Temple's bound as a function of the coupling for a three-term power-law potential in three dimensions

(a) A particle in three dimensions has H = −∇² + V with V = −2/r + gP and P = r² + 2r (ħ²/2m = 1). E₀ is its lowest energy. Enclose E₀ by explicit functions of a small g ≥ 0.
(b) As in (a), with P = r² + 4r.

Bounds are rounded outwards (lower ones down, upper ones up). Percentage gaps come from the rounded numbers as printed.

(a) The ground state has no node, so work among radial states. Here ∇²ψ = ψ″ + 2ψ′/r, with weight r².

At g = 0, φ = e^(−r) has energy −1 and the next level is −1/4. As P ≥ 0, the next level stays at or above −1/4. Averaging over the normalized φ², ⟨rⁿ⁺¹⟩/⟨rⁿ⟩ = (n + 3)/2, so ⟨r⟩ = 3/2, ⟨r²⟩ = 3, ⟨r³⟩ = 15/2, ⟨r⁴⟩ = 45/2, ⟨r⁵⟩ = 315/4, ⟨r⁶⟩ = 315, ⟨r⁷⟩ = 2835/2, ⟨r⁸⟩ = 14175/2, ⟨r⁹⟩ = 155925/4 and ⟨r¹⁰⟩ = 467775/2. Then
  ⟨P⟩ = ⟨r² + 2r⟩ = 3 + 3 = 6
  ⟨P²⟩ = ⟨r⁴ + 4r³ + 4r²⟩ = 45/2 + 30 + 12 = 129/2
so for g < 1/8, Temple's inequality puts E₀ between η = 6g − 1 and η − (57/2)g²/(3/4 − 6g).

The state ψ = (1 + gh)φ with h = −r³/6 − r² + 17/4 has ⟨h⟩ = 0 and cancels the first order, leaving (H − η)ψ = g²Rφ with R = (P − 6)h = −r⁵/6 − 4r⁴/3 − r³ + 41r²/4 + 17r/2 − 51/2. Here
  ⟨h²⟩ = ⟨r⁶/36 + r⁵/3 + r⁴ − 17r³/12 − 17r²/2 + 289/16⟩ = 35/4 + 105/4 + 45/2 − 85/8 − 51/2 + 289/16 = 631/16
  ⟨R⟩ = ⟨−r⁵/6 − 4r⁴/3 − r³ + 41r²/4 + 17r/2 − 51/2⟩ = −105/8 − 30 − 15/2 + 123/4 + 51/4 − 51/2 = −261/8
  ⟨hR⟩ = ⟨r⁸/36 + 7r⁷/18 + 3r⁶/2 − 17r⁵/12 − 52r⁴/3 − 17r³/2 + 1105r²/16 + 289r/8 − 867/8⟩ = 1575/8 + 2205/4 + 945/2 − 1785/16 − 390 − 255/4 + 3315/16 + 867/16 − 867/8 = 12933/16
  ⟨R²⟩ = ⟨r¹⁰/36 + 4r⁹/9 + 19r⁸/9 − 3r⁷/4 − 175r⁶/6 − 104r⁵/3 + 2497r⁴/16 + 901r³/4 − 901r²/2 − 867r/2 + 2601/4⟩ = 51975/8 + 17325 + 29925/2 − 8505/8 − 18375/2 − 2730 + 112365/32 + 13515/8 − 2703/2 − 2601/4 + 2601/4 = 948897/32
So the squared norm is N = 1 + 631g²/16, and the form of H − η is q = 12933g³/16 − 261g²/8. With Δ = 3/4 − 6g, Temple's inequality reads (Δq − g⁴⟨R²⟩)/(ΔN − q) ≤ E₀ − η ≤ q/N while ΔN > q, that is
  (−783g²/32 + 51327g³/64 − 1104093g⁴/32)/(3/4 − 6g + 3981g²/64 − 16719g³/16) ≤ E₀ − η ≤ (12933g³/16 − 261g²/8)/(1 + 631g²/16)
Both sides start with the second-order term −261g²/8.

At three couplings, the last bounds on E₀ and their gap as a share of the second-order term are
g | lower | upper | numerical (uncertified) | size of that term | gap
1/178 | −0.967218 | −0.967177 | −0.967205 | 0.00103 | 4.0%
1/71 | −0.92138 | −0.91967 | −0.92049 | 0.00647 | 26%
1/36 | −0.8699 | −0.8409 | −0.8498 | 0.0252 | 115%

(b) At g = 0, φ = e^(−r) has energy −1 and the next level is −1/4. As P ≥ 0, the next level stays at or above −1/4. Averaging over the normalized φ², ⟨rⁿ⁺¹⟩/⟨rⁿ⟩ = (n + 3)/2, so ⟨r⟩ = 3/2, ⟨r²⟩ = 3, ⟨r³⟩ = 15/2, ⟨r⁴⟩ = 45/2, ⟨r⁵⟩ = 315/4, ⟨r⁶⟩ = 315, ⟨r⁷⟩ = 2835/2, ⟨r⁸⟩ = 14175/2, ⟨r⁹⟩ = 155925/4 and ⟨r¹⁰⟩ = 467775/2. Then
  ⟨P⟩ = ⟨r² + 4r⟩ = 3 + 6 = 9
  ⟨P²⟩ = ⟨r⁴ + 8r³ + 16r²⟩ = 45/2 + 60 + 48 = 261/2
so for g < 1/12, Temple's inequality puts E₀ between η = 9g − 1 and η − (99/2)g²/(3/4 − 9g).

The state ψ = (1 + gh)φ with h = −r³/6 − 3r²/2 + 23/4 has ⟨h⟩ = 0 and cancels the first order, leaving (H − η)ψ = g²Rφ with R = (P − 9)h = −r⁵/6 − 13r⁴/6 − 9r³/2 + 77r²/4 + 23r − 207/4. Here
  ⟨h²⟩ = ⟨r⁶/36 + r⁵/2 + 9r⁴/4 − 23r³/12 − 69r²/4 + 529/16⟩ = 35/4 + 315/8 + 405/8 − 115/8 − 207/4 + 529/16 = 1051/16
  ⟨R⟩ = ⟨−r⁵/6 − 13r⁴/6 − 9r³/2 + 77r²/4 + 23r − 207/4⟩ = −105/8 − 195/4 − 135/4 + 231/4 + 69/2 − 207/4 = −441/8
  ⟨hR⟩ = ⟨r⁸/36 + 11r⁷/18 + 4r⁶ + 31r⁵/12 − 271r⁴/6 − 207r³/4 + 3013r²/16 + 529r/4 − 4761/16⟩ = 1575/8 + 3465/4 + 1260 + 3255/16 − 4065/4 − 3105/8 + 9039/16 + 1587/8 − 4761/16 = 25407/16
  ⟨R²⟩ = ⟨r¹⁰/36 + 13r⁹/18 + 223r⁸/36 + 157r⁷/12 − 425r⁶/6 − 767r⁵/3 + 6205r⁴/16 + 5405r³/4 − 11707r²/8 − 4761r/2 + 42849/16⟩ = 51975/8 + 225225/8 + 351225/8 + 148365/8 − 44625/2 − 80535/4 + 279225/32 + 81075/8 − 35121/8 − 14283/4 + 42849/16 = 2183355/32
So the squared norm is N = 1 + 1051g²/16, and the form of H − η is q = 25407g³/16 − 441g²/8. With Δ = 3/4 − 9g, Temple's inequality reads (Δq − g⁴⟨R²⟩)/(ΔN − q) ≤ E₀ − η ≤ q/N while ΔN > q, that is
  (−1323g²/32 + 107973g³/64 − 2640681g⁴/32)/(3/4 − 9g + 6681g²/64 − 17433g³/8) ≤ E₀ − η ≤ (25407g³/16 − 441g²/8)/(1 + 1051g²/16)
Both sides start with the second-order term −441g²/8.

At three couplings, the last bounds on E₀ and their gap as a share of the second-order term are
g | lower | upper | numerical (uncertified) | size of that term | gap
1/208 | −0.957877 | −0.957826 | −0.957861 | 0.00127 | 4.0%
1/83 | −0.89891 | −0.89674 | −0.89775 | 0.00800 | 27%
1/42 | −0.834 | −0.795 | −0.806 | 0.0313 | 125%